Bounds on the charge gap of an acyclic C₁₃H₁₅ radical in the Hubbard model

The molecule is C₁₃H₁₅, with the SMILES [CH2]C(=C)C(C=C(C=C)C=C)=CC=C. Its 13 carbons, numbered in that order, have one π orbital each, and the 12 bonds are 1–2–3, 4–5–6–7–8, 9–10, 11–12–13, 2–4, 4–11 and 6–9. The Hamiltonian is H = −t Σ hᵢⱼ + U Σ nᵢ↑nᵢ↓, where hᵢⱼ = Σσ (c†ᵢσ cⱼσ + h.c.) hops along a bond. Here t = 1 and U = 6, so energies are in units of t.

E(N) is the lowest energy of this finite lattice model with N π electrons and any spin. We bound Δ = E(14) + E(12) − 2E(13), the model's ionization energy less its electron affinity.

Bounds are rounded outwards (lower ones down, upper ones up). Differences and percentages come from the printed numbers.

The Hückel levels are ±2.1971, ±1.8260, ±1.4142, ±1, ±0.8695, ±0.2866 and 0, so 13 free electrons leave an open shell, with one in the orbital at 0. Atom by atom, the frontier orbital is (0.71, 0, −0.71, 0, 0, 0, 0, 0, 0, 0, 0, 0, 0) at 0. The graph is bipartite, so particle–hole symmetry gives E(14) = E(12) + 6.

energy | N = 12 | N = 13 | N = 14 | second difference
free electrons | −15.1868 | −15.1868 | −15.1868 | 0.0000
least interaction energy | 0 | 0 | 6 | 6
best determinant found (upper bounds) | −4.833 | −3.871 | 1.167 | 4.076
matrix-product state (upper bounds) | −6.519 | −5.057 | −0.519 | 3.076

To prove Δ > 0, lower bounds on E(12) and E(14) must add up to more than 2×(−5.057) = −10.114. For each N we minimize ⟨H⟩ over moments for which ⟨A†B⟩ is a positive semidefinite matrix and ⟨A†(Σnᵢ − N)⟩ = 0, averaging over the four permutations of the atoms that preserve H, and verify the dual solution in interval arithmetic. For N = 13 every multiplet has a member with total Sᶻ = ½, so that is fixed too. Rung 0 draws A and B from 1, cᵢσ, nᵢ, nᵢ↑nᵢ↓, cᵢ↑cᵢ↓ and the spins Sᵢ, and each later rung adds a family, all together with adjoints, spin-rotated images and i ↔ j.

rung | added | most moments | seconds | E(12) ≥ | E(13) ≥ | E(14) ≥ | Δ ≥ | Δ ≤
0 | – | 409 | 0.7 | −15.188 | −15.188 | −9.188 | −14.262 | 23.338
1 | nᵢ↓cᵢ↑ on the 13 atoms | 553 | 0.9 | −8.185 | −6.205 | −2.185 | −0.256 | 5.372
2 | Sᶻᵢcⱼ↑ + S⁻ᵢcⱼ↓ on the 12 bonds | 1029 | 2.7 | −7.379 | −5.552 | −1.379 | 1.356 | 4.066
3 | Sᶻᵢcₖ↑ + S⁻ᵢcₖ↓ on the 14 pairs i, k two bonds apart | 1908 | 14 | −7.110 | −5.273 | −1.110 | 1.894 | 3.508
4 | Sᶻᵢ(nⱼ↓ − ½)cⱼ↑ + S⁻ᵢ(nⱼ↑ − ½)cⱼ↓ on the 12 bonds | 2878 | 37 | −6.896 | −5.185 | −0.896 | 2.322 | 3.332
5 | S⁺ᵢcⱼ↓ on the 12 bonds | 4086 | 71 | −6.888 | −5.183 | −0.888 | 2.338 | 3.328

Rung 2 is the first to prove Δ > 0. By the last, 13 electrons are favoured over both 12 and 14 for every chemical potential between −5.057 + 6.888 = 1.831 and −0.888 + 5.057 = 4.169. Rung 2 shows that the determinants' 4.076 is too high. The last brackets on the three energies are 0.369, 0.126 and 0.369 wide, which makes that on Δ 0.990 wide, or 32% of the trial states' |Δ|.

Rung 4 gives these bounds when it is told less about the sector.

rung 4 with | E(12) ≥ | E(13) ≥ | E(14) ≥ | Δ ≥ | Δ ≤
no condition on Sᶻ | −6.896 | −5.191 | −0.896 | 2.322 | 3.344
only ⟨Σnᵢ⟩ = N | −6.896 | −5.191 | −0.896 | 2.322 | 3.344

These are some of the last rung's uncertified moments, with the symmetry-averaged trial states' in brackets.

moment | N = 12 | N = 13 | N = 14
⟨n₁⟩ | 0.959 (0.975) | 1.000 (1.000) | 1.041 (1.026)
⟨n₂⟩ | 0.917 (0.940) | 1.000 (1.000) | 1.083 (1.062)
⟨n₄⟩ | 0.846 (0.825) | 1.000 (1.000) | 1.154 (1.177)
⟨n₅⟩ | 0.880 (0.857) | 1.000 (1.000) | 1.120 (1.142)
⟨n₆⟩ | 0.853 (0.833) | 1.000 (1.000) | 1.147 (1.165)
⟨n₇⟩ | 0.931 (0.935) | 1.000 (1.000) | 1.069 (1.063)
⟨n₈⟩ | 0.961 (0.958) | 1.000 (1.000) | 1.039 (1.042)
Σ⟨nᵢ↑nᵢ↓⟩ | 0.562 (0.585) | 0.712 (0.697) | 1.562 (1.585)

For other values of U rung 3 gives:

U | E(12) | E(13) | E(14) | Δ ≥ | trial Δ | Δ ≤
1 | [−12.677, −12.589] | [−12.382, −12.340] | [−11.677, −11.589] | 0.326 | 0.502 | 0.586
2 | [−10.878, −10.635] | [−10.163, −10.041] | [−8.878, −8.635] | 0.326 | 0.812 | 1.056
4 | [−8.509, −8.041] | [−7.107, −6.885] | [−4.509, −4.041] | 0.752 | 1.688 | 2.132
8 | [−6.221, −5.580] | [−4.125, −3.946] | [1.779, 2.419] | 3.450 | 4.731 | 5.089
16 | [−4.620, −3.965] | [−2.139, −2.057] | [11.380, 12.035] | 10.874 | 12.184 | 12.348